A sum of squares for ten Majorana fermions with eight couplings

The γᵢ are Hermitian, with γᵢγⱼ + γⱼγᵢ = 2δᵢⱼ, and act on 32 states, of both fermion parities. A string is a Hermitian product such as iγ₁γ₂, and squares to 1. Enclose the lowest eigenvalue E₀ of
  (a) H = iγ₂γ₅ + γ₁γ₅γ₇γ₁₀ − γ₂γ₃γ₅γ₁₀ − γ₂γ₆γ₉γ₁₀ + γ₃γ₄γ₇γ₁₀ + γ₃γ₆γ₈γ₉ − γ₄γ₆γ₈γ₁₀ + γ₆γ₇γ₉γ₁₀
  (b) H = iγ₂γ₅ − 2γ₁γ₅γ₇γ₁₀ − 2γ₂γ₃γ₅γ₁₀ − γ₂γ₆γ₉γ₁₀ + 2γ₃γ₄γ₇γ₁₀ + 2γ₃γ₆γ₈γ₉ − γ₄γ₆γ₈γ₁₀ − 2γ₆γ₇γ₉γ₁₀

Bounds are rounded outwards (lower ones down, upper ones up). Unless stated otherwise, percentages come from the rounded numbers as printed.

(a) Giving each term its own lowest eigenvalue, E₀ ≥ −8. The aim is to write the energy as a constant plus squares A†A, whose means cannot be negative. Take
  A₁ = 3γ₂γ₆γ₉γ₁₀ + 2γ₂γ₃γ₈γ₁₀ + 2γ₂γ₃γ₄γ₆γ₇γ₉
    A₁†A₁ = 17 + 12γ₃γ₆γ₈γ₉ + 12γ₃γ₄γ₇γ₁₀
  A₂ = 2 − γ₂γ₃γ₅γ₁₀ − γ₄γ₆γ₈γ₁₀ + γ₆γ₇γ₉γ₁₀
    A₂² = 7 − 4γ₂γ₃γ₅γ₁₀ − 4γ₄γ₆γ₈γ₁₀ + 4γ₆γ₇γ₉γ₁₀ + 2γ₄γ₇γ₈γ₉
  A₃ = 4 + 2iγ₂γ₅ + 2γ₁γ₅γ₇γ₁₀ − 2γ₂γ₆γ₉γ₁₀ − γ₄γ₇γ₈γ₉
    A₃² = 29 + 16iγ₂γ₅ + 16γ₁γ₅γ₇γ₁₀ − 16γ₂γ₆γ₉γ₁₀ − 8γ₄γ₇γ₈γ₉ + 4iγ₂γ₄γ₅γ₇γ₈γ₉
Let W = 4A₁†A₁ + 12A₂² + 3A₃², and compare it with the energy term by term:
operator | coefficient in W | in 48H
iγ₂γ₅ | 3·16 = 48 | 48
γ₁γ₅γ₇γ₁₀ | 3·16 = 48 | 48
γ₂γ₃γ₅γ₁₀ | 12·(−4) = −48 | −48
γ₂γ₆γ₉γ₁₀ | 3·(−16) = −48 | −48
γ₃γ₄γ₇γ₁₀ | 4·12 = 48 | 48
γ₃γ₆γ₈γ₉ | 4·12 = 48 | 48
γ₄γ₆γ₈γ₁₀ | 12·(−4) = −48 | −48
γ₆γ₇γ₉γ₁₀ | 12·4 = 48 | 48
γ₄γ₇γ₈γ₉ | 12·2 + 3·(−8) = 0 | 0
iγ₂γ₄γ₅γ₇γ₈γ₉ | 3·4 = 12 | 0
1 | 4·17 + 12·7 + 3·29 = 239 | 0
So 48H = W − 239 − 12iγ₂γ₄γ₅γ₇γ₈γ₉. As ⟨W⟩ ≥ 0 and no string's mean exceeds 1 in size, E₀ ≥ (−239 − 12)/48 = −251/48 ≥ −5.2292.

For an upper bound, start from the uniform mixture with iγ₂γ₅ = γ₃γ₄γ₇γ₁₀ = γ₆γ₇γ₉γ₁₀ = −1, γ₄γ₆γ₈γ₁₀ = 1. With c = cos θ and s = sin θ, U = exp(iθG/2) has U†PU = cP + i·sPG if P anticommutes with G. Apply U in turn for
  G = iγ₄γ₆γ₇γ₈γ₉γ₁₀, c₁ = 21/29, s₁ = −20/29
  G = γ₁γ₂γ₇γ₁₀, c₂ = 15/17, s₂ = −8/17
  G = iγ₂γ₃γ₅γ₆γ₇γ₉, c₃ = 12/13, s₃ = −5/13
  G = γ₅γ₆γ₉γ₁₀, c₄ = 12/13, s₄ = −5/13
Only products of the fixed strings have nonzero means in the starting state, so ⟨iγ₂γ₅⟩ = −c₂c₄ = −180/221, ⟨γ₁γ₅γ₇γ₁₀⟩ = s₂ = −8/17, ⟨γ₂γ₃γ₅γ₁₀⟩ = −s₃ = 5/13, ⟨γ₂γ₆γ₉γ₁₀⟩ = −c₂s₄ = 75/221, ⟨γ₃γ₄γ₇γ₁₀⟩ = −c₁c₄ = −252/377, ⟨γ₃γ₆γ₈γ₉⟩ = s₁c₃ = −240/377, ⟨γ₄γ₆γ₈γ₁₀⟩ = c₂c₃ = 180/221, ⟨γ₆γ₇γ₉γ₁₀⟩ = −c₃c₄ = −144/169. This gives ⟨H⟩ = −180/221 − 8/17 − 5/13 − 75/221 − 252/377 − 240/377 − 180/221 − 144/169 ≤ −4.9806.

Hence −5.2292 ≤ E₀ ≤ −4.9806, a gap of 5.0% of the trial energy's depth below the spectrum's mean (at 0). Numerically (uncertified) E₀ ≈ −5.0602, so the lower bound has 68% of the slack. Of the unrounded lower bound's slack in the ground state, in shares rounded to add up, the squares in turn hold 30%, 47%, 23%, and the leftover terms 0%.

(b) Term by term, E₀ ≥ −13. Take
  A₁ = 6γ₂γ₆γ₉γ₁₀ + 2γ₂γ₇ + 2γ₃γ₅γ₆γ₉ + γ₂γ₄γ₈γ₉ + 2γ₂γ₃γ₈γ₁₀ + 2γ₂γ₃γ₄γ₆γ₇γ₉
    A₁†A₁ = 53 − 24γ₆γ₇γ₉γ₁₀ − 24γ₂γ₃γ₅γ₁₀ − 12γ₄γ₆γ₈γ₁₀ + 24γ₃γ₆γ₈γ₉ + 24γ₃γ₄γ₇γ₁₀ − 4γ₄γ₇γ₈γ₉ − 8γ₃γ₇γ₈γ₁₀ − 8γ₃γ₄γ₆γ₉ + 8γ₂γ₄γ₅γ₇ − 4γ₃γ₄γ₉γ₁₀ + 4γ₃γ₆γ₇γ₈
  A₂ = 4 − 2γ₂γ₄γ₅γ₇ − γ₃γ₆γ₇γ₈ + 2γ₃γ₄γ₆γ₉ + 2γ₃γ₇γ₈γ₁₀ + γ₃γ₄γ₉γ₁₀
    A₂² = 30 − 16γ₂γ₄γ₅γ₇ − 8γ₃γ₆γ₇γ₈ + 16γ₃γ₄γ₆γ₉ + 16γ₃γ₇γ₈γ₁₀ + 8γ₃γ₄γ₉γ₁₀ − 8γ₄γ₇γ₈γ₉
  A₃ = 8 + 3iγ₂γ₅ − 6γ₁γ₅γ₇γ₁₀ − 3γ₂γ₆γ₉γ₁₀ + 2γ₄γ₇γ₈γ₉
    A₃² = 122 + 48iγ₂γ₅ − 96γ₁γ₅γ₇γ₁₀ − 48γ₂γ₆γ₉γ₁₀ + 32γ₄γ₇γ₈γ₉ − 12iγ₂γ₄γ₅γ₇γ₈γ₉
Let W = 4A₁†A₁ + 2A₂² + A₃²:
operator | in W | in 48H
iγ₂γ₅ | 48 | 48
γ₁γ₅γ₇γ₁₀ | −96 | −96
γ₂γ₃γ₅γ₁₀ | 4·(−24) = −96 | −96
γ₂γ₆γ₉γ₁₀ | −48 | −48
γ₃γ₄γ₇γ₁₀ | 4·24 = 96 | 96
γ₃γ₆γ₈γ₉ | 4·24 = 96 | 96
γ₄γ₆γ₈γ₁₀ | 4·(−12) = −48 | −48
γ₆γ₇γ₉γ₁₀ | 4·(−24) = −96 | −96
γ₄γ₇γ₈γ₉ | 4·(−4) + 2·(−8) + 32 = 0 | 0
γ₃γ₇γ₈γ₁₀ | 4·(−8) + 2·16 = 0 | 0
γ₃γ₄γ₆γ₉ | 4·(−8) + 2·16 = 0 | 0
γ₂γ₄γ₅γ₇ | 4·8 + 2·(−16) = 0 | 0
γ₃γ₄γ₉γ₁₀ | 4·(−4) + 2·8 = 0 | 0
γ₃γ₆γ₇γ₈ | 4·4 + 2·(−8) = 0 | 0
iγ₂γ₄γ₅γ₇γ₈γ₉ | −12 | 0
1 | 4·53 + 2·30 + 122 = 394 | 0
So 48H = W − 394 + 12iγ₂γ₄γ₅γ₇γ₈γ₉. Thus E₀ ≥ (−394 − 12)/48 = −203/24 ≥ −8.4584.

For an upper bound, start from the uniform mixture with iγ₂γ₅ = γ₃γ₄γ₇γ₁₀ = −1, γ₄γ₆γ₈γ₁₀ = γ₆γ₇γ₉γ₁₀ = 1. Apply U in turn for
  G = γ₁γ₂γ₇γ₁₀, c₁ = 21/29, s₁ = 20/29
  G = iγ₄γ₆γ₇γ₈γ₉γ₁₀, c₂ = 21/29, s₂ = −20/29
  G = iγ₂γ₃γ₅γ₆γ₇γ₉, c₃ = 15/17, s₃ = 8/17
Then ⟨iγ₂γ₅⟩ = −c₁ = −21/29, ⟨γ₁γ₅γ₇γ₁₀⟩ = s₁ = 20/29, ⟨γ₂γ₃γ₅γ₁₀⟩ = s₃ = 8/17, ⟨γ₂γ₆γ₉γ₁₀⟩ = 0, ⟨γ₃γ₄γ₇γ₁₀⟩ = −c₂ = −21/29, ⟨γ₃γ₆γ₈γ₉⟩ = s₂c₃ = −300/493, ⟨γ₄γ₆γ₈γ₁₀⟩ = c₁c₃ = 315/493, ⟨γ₆γ₇γ₉γ₁₀⟩ = c₃ = 15/17. This gives ⟨H⟩ = −21/29 − 2·(20/29) − 2·(8/17) + 2·(−21/29) + 2·(−300/493) − 315/493 − 2·(15/17) = −4000/493 ≤ −8.1135.

Hence −8.4584 ≤ E₀ ≤ −8.1135, a gap of 4.3% of the trial energy's depth below the spectrum's mean (at 0). Numerically E₀ ≈ −8.3258, so the upper bound has 62% of the slack. The squares hold 38%, 29%, 33%, and the leftover terms 0%.